A sum of squares for a multi-spin Ising model in a transverse field on a graph of five sites and six bonds

Each site has a spin ½ with Pauli matrices X, Y, Z, and a string is a product of these. Enclose the lowest eigenvalue E₀ of
  (a) H = −Z₁Z₂Z₃ − Z₂Z₃Z₄ − 2X₁ − 2X₂ − 2X₃ − 2X₄ − X₅
  (b) H = −Z₁Z₂Z₃ − Z₂Z₃Z₄ − 2X₁ − 2X₂ − 2X₃ − 2X₄ − 4X₅
  (c) H = −Z₁Z₂Z₃ − Z₂Z₃Z₄ − 2X₁ − 2X₂ − 2X₃ − 2X₄ − 2X₅

Bounds are rounded outwards (lower ones down, upper ones up). Unless stated otherwise, percentages come from the rounded numbers as printed.

(a) Giving each term its own lowest eigenvalue, E₀ ≥ −11. The aim is to write the energy as a constant plus squares A†A, whose means cannot be negative. H is unchanged by the site permutation (1 4). Average the ground state over the group that this generates, and write ≃ between operators that then have equal means. Then H ≃ −2Z₁Z₂Z₃ − 4X₁ − 2X₂ − 2X₃ − X₅. In A†A, two strings with real coefficients leave a cross term only if they commute, and a relative factor i reverses that. Take
  A₁ = 4 − Z₂Z₃Z₄ − 2X₂ − 2X₃
    A₁² = 25 − 8Z₂Z₃Z₄ − 16X₂ − 16X₃ + 8X₂X₃ ≃ 25 − 8Z₁Z₂Z₃ − 16X₂ − 16X₃ + 8X₂X₃
  A₂ = 4 − Z₁Z₂Z₃ − 4X₁
    A₂² = 33 − 8Z₁Z₂Z₃ − 32X₁
Let W = A₁² + A₂², and compare it with the energy term by term:
operator | coefficient in W | in 8H
Z₁Z₂Z₃ | −8 − 8 = −16 | −16
X₁ | −32 | −32
X₂ | −16 | −16
X₃ | −16 | −16
X₅ | 0 | −8
X₂X₃ | 8 | 0
1 | 25 + 33 = 58 | 0
So 8H ≃ W − 58 − 8X₅ − 8X₂X₃. As ⟨W⟩ ≥ 0 and no string's mean exceeds 1 in size, E₀ ≥ (−58 − 8 − 8)/8 = −37/4 = −9.25.

For an upper bound, start from the state with X₁ = X₂ = X₃ = X₄ = X₅ = 1. With c = cos θ and s = sin θ, U = exp(iθG/2) has U†PU = cP + i·sPG if P anticommutes with G. Apply U in turn for
  G = Z₁Z₂Y₃, c₁ = 40/41, s₁ = 9/41
  G = Z₂Z₃Y₄, c₂ = 40/41, s₂ = 9/41
Only products of the fixed strings have nonzero means in the starting state, so ⟨Z₁Z₂Z₃⟩ = s₁ = 9/41, ⟨Z₂Z₃Z₄⟩ = s₂ = 9/41, ⟨X₁⟩ = c₁ = 40/41, ⟨X₂⟩ = ⟨X₃⟩ = c₁c₂ = 1600/1681, ⟨X₄⟩ = c₂ = 40/41, ⟨X₅⟩ = 1. This gives ⟨H⟩ = −9/41 − 9/41 − 2·(40/41) − 2·(1600/1681) − 2·(1600/1681) − 2·(40/41) − 1 ≤ −9.1487.

Hence −9.25 ≤ E₀ ≤ −9.1487, a gap of 1.1% of the trial energy's depth below the spectrum's mean (at 0). Numerically (uncertified) E₀ ≈ −9.1677, so the lower bound has 81% of the slack. Of the unrounded lower bound's slack in the ground state, in shares rounded to add up, the squares in turn hold 82%, 18%, and the leftover terms 0%.

(b) Term by term, E₀ ≥ −14. Average as before. Then H ≃ −2Z₁Z₂Z₃ − 4X₁ − 2X₂ − 2X₃ − 4X₅. Take
  A₁ = 4 − Z₂Z₃Z₄ − X₂ − X₃ − 2X₄
    A₁² = 23 − 8Z₂Z₃Z₄ − 8X₂ − 8X₃ − 16X₄ + 2X₂X₃ + 4X₂X₄ + 4X₃X₄ ≃ 23 − 8Z₁Z₂Z₃ − 8X₂ − 8X₃ − 16X₁ + 2X₂X₃ + 4X₁X₂ + 4X₁X₃
  A₂ = 2Y₁Z₂Z₃ − Z₁Y₂Z₃ − Z₁Z₂Y₃
    A₂² = 6 − 4X₁X₂ − 4X₁X₃ + 2X₂X₃
Let W = A₁² + A₂²:
operator | in W | in 4H
Z₁Z₂Z₃ | −8 | −8
X₁ | −16 | −16
X₂ | −8 | −8
X₃ | −8 | −8
X₅ | 0 | −16
X₂X₃ | 2 + 2 = 4 | 0
X₁X₂ | 4 − 4 = 0 | 0
X₁X₃ | 4 − 4 = 0 | 0
1 | 23 + 6 = 29 | 0
So 4H ≃ W − 29 − 16X₅ − 4X₂X₃. Thus E₀ ≥ (−29 − 16 − 4)/4 = −49/4 = −12.25.

For an upper bound, take these blocks side by side (unnormalized, with Z = 1 on ↑):
  6|↑↑↑⟩ + 5|↑↑↓⟩ + 5|↑↓↑⟩ + 6|↑↓↓⟩ + 5|↓↑↑⟩ + 6|↓↑↓⟩ + 6|↓↓↑⟩ + 5|↓↓↓⟩ on sites 1, 2 and 3, with ⟨X₁⟩ = ⟨X₂⟩ = ⟨X₃⟩ = 60/61, ⟨Z₂Z₃⟩ = 0, ⟨Z₁Z₂Z₃⟩ = 11/61
  |↑⟩ + |↓⟩ on site 4, with ⟨X₄⟩ = 1, ⟨Z₄⟩ = 0
  |↑⟩ + |↓⟩ on site 5, with ⟨X₅⟩ = 1
A term's mean is the product of its parts' means in the blocks. This gives ⟨H⟩ = −11/61 − 2·(60/61) − 2·(60/61) − 2·(60/61) − 2 − 4 = −737/61 ≤ −12.0819.

Hence −12.25 ≤ E₀ ≤ −12.0819, a gap of 1.4% of the trial energy's depth below the spectrum's mean (at 0). Numerically E₀ ≈ −12.1677, so the upper bound has 51% of the slack. The squares hold 64%, 36%, and the leftover terms 0%.

(c) Term by term, E₀ ≥ −12. Average as before. Then H ≃ −2Z₁Z₂Z₃ − 4X₁ − 2X₂ − 2X₃ − 2X₅. Take
  A₁ = 4 − Z₂Z₃Z₄ − 2X₂ − 2X₃
    A₁² = 25 − 8Z₂Z₃Z₄ − 16X₂ − 16X₃ + 8X₂X₃ ≃ 25 − 8Z₁Z₂Z₃ − 16X₂ − 16X₃ + 8X₂X₃
  A₂ = 4 − Z₁Z₂Z₃ − 4X₁
    A₂² = 33 − 8Z₁Z₂Z₃ − 32X₁
Let W = A₁² + A₂²:
operator | in W | in 8H
Z₁Z₂Z₃ | −8 − 8 = −16 | −16
X₁ | −32 | −32
X₂ | −16 | −16
X₃ | −16 | −16
X₅ | 0 | −16
X₂X₃ | 8 | 0
1 | 25 + 33 = 58 | 0
So 8H ≃ W − 58 − 16X₅ − 8X₂X₃. Thus E₀ ≥ (−58 − 16 − 8)/8 = −41/4 = −10.25.

For an upper bound, start from the state with X₁ = X₂ = X₃ = X₄ = X₅ = 1. Apply U in turn for
  G = Z₁Z₂Y₃, c₁ = 40/41, s₁ = 9/41
  G = Z₂Z₃Y₄, c₂ = 40/41, s₂ = 9/41
Then ⟨Z₁Z₂Z₃⟩ = s₁ = 9/41, ⟨Z₂Z₃Z₄⟩ = s₂ = 9/41, ⟨X₁⟩ = c₁ = 40/41, ⟨X₂⟩ = ⟨X₃⟩ = c₁c₂ = 1600/1681, ⟨X₄⟩ = c₂ = 40/41, ⟨X₅⟩ = 1. This gives ⟨H⟩ = −9/41 − 9/41 − 2·(40/41) − 2·(1600/1681) − 2·(1600/1681) − 2·(40/41) − 2 ≤ −10.1487.

Hence −10.25 ≤ E₀ ≤ −10.1487, a gap of 1.0% of the trial energy's depth below the spectrum's mean (at 0). Numerically E₀ ≈ −10.1677, so the lower bound has 81% of the slack. The squares hold 82%, 18%, and the leftover terms 0%.